Stark shift of dichlorostannane at 40 kV/cm

Treat dichlorostannane (SMILES [Cl][SnH2][Cl]) as a rigid rotor with principal axes a, b and c, ignoring nuclear spin. Its calculated dipole (B3LYP/def2-SVPD) is 2.82 D along the b axis. With no angular momentum about the field, a state is a function of the field's direction n = (x, y, z) in the frame (a, b, c). In GHz, with its rounded rotational constants, a coupling of 0.5034 per D·kV/cm and L = −i n×∇ on the unit sphere,

H = 5.36 L_x² + 1.96 L_y² + 1.47 L_z² − 56.8y.

Bound its lowest eigenvalue E, and how well 40 kV/cm orients the dipole. All claims are about this model, not about experiment.

Bounds, including derived ones and any figure marked "at least", are rounded outwards (lower ones down, upper ones up). Gaps and percentages come from the printed bounds.

The field term alone gives E ≥ −56.8. To use the kinetic energy, take Barta's bound E ≥ min Hψ/ψ with ψ = exp(k·n). The linear part of this local energy is (6.83k_y − 56.8)y, when k_x = k_z = 0, and the rest is −5.36(n×k)_x² − 1.96(n×k)_y² − 1.47(n×k)_z². Cancelling the linear part, with k ≈ (0, 8.32, 0), proves E ≥ −371, worse than before. The better choice k = (0, 2.1, 0) has

Hψ/ψ ≈ −42.457y − 6.483x² − 23.638z².

Add 23.64(x² + y² + z² − 1), which is zero, and complete the squares:

17.16x² + 23.64(y − 0.898)² + 0.0024z² − 42.703.

Done in exact fractions, this gives E ≥ −42.71.

From above, k = (0, 3, 0) has |⟨n⟩| = coth 2|k| − 1/(2|k|) = 0.833346, with |k| = 3.00000, and energy (0.833346/3.00000)(3.415·3² − 56.8·3). Hence E ≤ −38.79.

For a convergent ladder, keep the spherical harmonics up to J, and within the rest replace the field term by its minimum, −56.8. That lowers H and leaves only shell J + 1 coupled; higher shells lie above 1.47(J + 2)(J + 3) − 56.8. At J = 0 the coupled levels solve E = −56.8²/[3(−49.97 − E)], the rest of shell 1 lies at −53.37 and −49.48, and the bound is the least of all these.

J | lower | Ritz (upper) | gap/|E| | time
0 | −67 | 0 | 170% | 5 ms
1 | −58 | −29 | 74% | 4 ms
2 | −49 | −37 | 31% | 5 ms
3 | −41.0 | −38.9 | 5.3% | 6 ms
4 | −39.42 | −39.29 | 0.33% | 9 ms
5 | −39.3451 | −39.3382 | 0.018% | 8 ms
6 | −39.34167 | −39.34136 | 0.00079% | 9 ms
7 | −39.341546 | −39.341535 | 2.8×10⁻⁵% | 10 ms
8 | −39.341542 | −39.341541 | 2.5×10⁻⁶% | 20 ms

So the exponentials miss E by 8.6% from below and 1.4% from above, and the ladder passes them at J = 3 and J = 3. Second-order perturbation theory, −(56.8²/6.83)/3 = −157, is too low by at least 110. Harmonic libration about the field, with quanta 12.92 and 24.68, gives half their sum less 56.8, or −38, too high by at least 1.3.

E is concave in the field, and its slope against the relative field is −56.8⟨cos⟩, for the angle between dipole and field. At 39.6 and 40.4 kV/cm it is at least −38.8682 and −39.81537, against at most −39.34154 midway. So (−38.8682 + 39.34154)/0.01 ≤ 56.8⟨cos⟩ ≤ (−39.34154 + 39.81537)/0.01, and for dichlorostannane ⟨cos⟩ lies in [0.83334, 0.83421]. The next eigenvalue of this H, 3.43 above E without a field, lies in [−26.64825, −26.64824] by the last row's matrices, which is 12.6932 to 12.6934 above it.

Gaps and ratios use the printed bounds unless stated. Intermediate decimals and uncertified values are each rounded from full precision. The comparisons with E use the table's best bounds, which are tighter than the worked exponentials'.